Consistent marginals for a spin-(1, ½) Heisenberg strip with two sites, two triangles and three squares per cell

Each cell n ∈ ℤ has spins aₙ and bₙ of lengths 1 and ½ (ħ = 1), and

H = Σₙ [−aₙ·bₙ − bₙ·aₙ₊₁ + 2 (aₙ·aₙ₊₁ + aₙ·aₙ₊₂) − bₙ·bₙ₊₂].

Bound the ground-state energy per cell, e, by requiring a cluster's density matrix to look translation invariant.

Gaps and percentages come from the printed, rounded numbers, unless stated otherwise.

On the consecutive sites a₁, b₁, a₂, b₂, a₃, b₃ (written a₁…b₃), sharing each term equally among its copies gives

K = −(1/3) (a₁·b₁ + a₂·b₂ + a₃·b₃) − (1/2) (b₁·a₂ + b₂·a₃) + a₁·a₂ + a₂·a₃ + 2 a₁·a₃ − b₁·b₃,

whose translates add up to H. The lowest sectors of K begin at −4.374 for total spin ½ (13 multiplets), −4.545 for 3/2 (17) and −4.7322 for 5/2 (12). So e ≥ −4.733 (bounds are verified and rounded outwards). Averaged over translations, the true state has the same reduced density matrix (marginal) on a₁…b₂ and a₂…b₃, and minimizing ⟨K⟩ under that condition raises the bound to −4.435. To see what matters, each row below requires one more operator to have the same mean on all its copies in the cluster. Each was picked for its gain and simplicity, from up to 13 tried at that step. Any last rows that gained almost nothing are left out.

operator | copies' means in the previous optimal density matrix | e ≥ | part of the full gain so far | lost if only this row is dropped (from unrounded values)
aₙ·bₙ₊₁ | −0.20, 0.50 | −4.575 | 53% | 31%
aₙ·bₙ | 0.03, 0.49, 0.13 | −4.477 | 86% | 27%
{bₙ·aₙ, aₙ·aₙ₊₁} (anticommutator) | 0.43, 0.03 | −4.468 | 89% | 8%
bₙ·bₙ₊₁ | −0.20, 0.10 | −4.451 | 95% | 5%
bₙ·aₙ₊₁ | 0.29, 0.16 | −4.448 | 96% | 2%
{bₙ·aₙ₊₁, aₙ₊₁·bₙ₊₁} (anticommutator) | 0.16, 0.002 | −4.442 | 98% | 2%

The multipliers of these conditions add terms that cancel between translates. Rounded, they give the certificate

K′ = −0.54 a₁·b₁ − 0.06 a₂·b₂ − 0.4 a₃·b₃ − 0.44 b₁·a₂ − 0.56 b₂·a₃ + a₁·a₂ + a₂·a₃ + 2 a₁·a₃ − b₁·b₃ − 0.16 a₁·b₂ + 0.16 a₂·b₃ + 0.06 {b₁·a₁, a₁·a₂} − 0.06 {b₂·a₂, a₂·a₃} − 0.16 b₁·b₂ + 0.16 b₂·b₃ + 0.04 {b₁·a₂, a₂·b₂} − 0.04 {b₂·a₃, a₃·b₃}.

The lowest sectors of K′ begin at −4.439 for total spin ½, −4.4523 for 3/2 and −4.448 for 5/2. So e ≥ −4.453. The last row's −4.442 uses the multipliers before rounding, and the full −4.435 uses all the conditions, in separate certificates.

Matrix-product states of bond dimension χ give e ≤ −2.975 (χ = 2), −3.281 (χ = 4), −3.330 (χ = 8), −3.396 (χ = 16) and −3.440 (χ = 32). The best product state found has −2.725, so the correlation energy is about 0.715. The table's three lower bounds impose no condition, equal means for the terms of H, and equal marginals. The gap from the third to −3.440 is given relative to the correlation energy.

best cluster tried of each length | states | no condition | terms of H | marginals | gap | time
a₁…b₃ | 216 | −4.733 | −4.597 | −4.435 | 139% | 0.2 s
a₁…a₄ | 648 | −4.855 | −4.408 | −4.385 | 132% | 0.3 s
a₁…b₄ | 1296 | −4.801 | −4.393 | −4.368 | 130% | 0.4 s
a₁…a₅ | 3888 | −4.137 | −3.805 | −3.701 | 37% | 6 s

Hence −3.701 ≤ e ≤ −3.440. The lower bound comes from the marginals on a₁…a₅, by a separate certificate that is not printed. On a₁…a₅, operators outside H close 28% of the gap left at −3.805.

uncertified mean (a selection) | optimum on 6 spins | on 9 | trial state
aₙ·bₙ | 0.121 | 0.163 | 0.147
bₙ·aₙ₊₁ | 0.204 | 0.163 | 0.147
aₙ·aₙ₊₁ | −0.139 | −0.300 | −0.277
aₙ·aₙ₊₂ | −1.826 | −1.303 | −1.205
bₙ·bₙ₊₂ | 0.179 | 0.169 | 0.183
aₙ·bₙ₊₁ | −0.205 | −0.176 | −0.139
{bₙ·aₙ, aₙ·aₙ₊₁} | 0.275 | 0.144 | 0.144
bₙ·bₙ₊₁ | 0.042 | 0.087 | 0.207

The optimum has entropy 4.28 bits on a₁…b₃ but 4.96 on a₁…b₂, a drop that no translation-invariant state can have. On a₁…a₅ the drop is 0.22 bits.

With coefficient g on O = aₙ·bₙ + bₙ·aₙ₊₁ + bₙ·bₙ₊₂, equal marginals within a₁…b₄ and freshly optimized trial states with χ ≤ 16 give:

g | e ≥ | e ≤ | product state | gap | ⟨O⟩ at the optimum | in the trial state
−0.25 | −4.072 | −3.084 | −2.364 | 137% | 0.322 | 0.341
−0.5 | −4.160 | −3.177 | −2.481 | 141% | 0.377 | 0.399
−1 | −4.368 | −3.396 | −2.725 | 145% | 0.450 | 0.467
−1.5 | −4.606 | −3.635 | −2.982 | 149% | 0.497 | 0.526
−2 | −4.863 | −3.906 | −3.252 | 146% | 0.529 | 0.562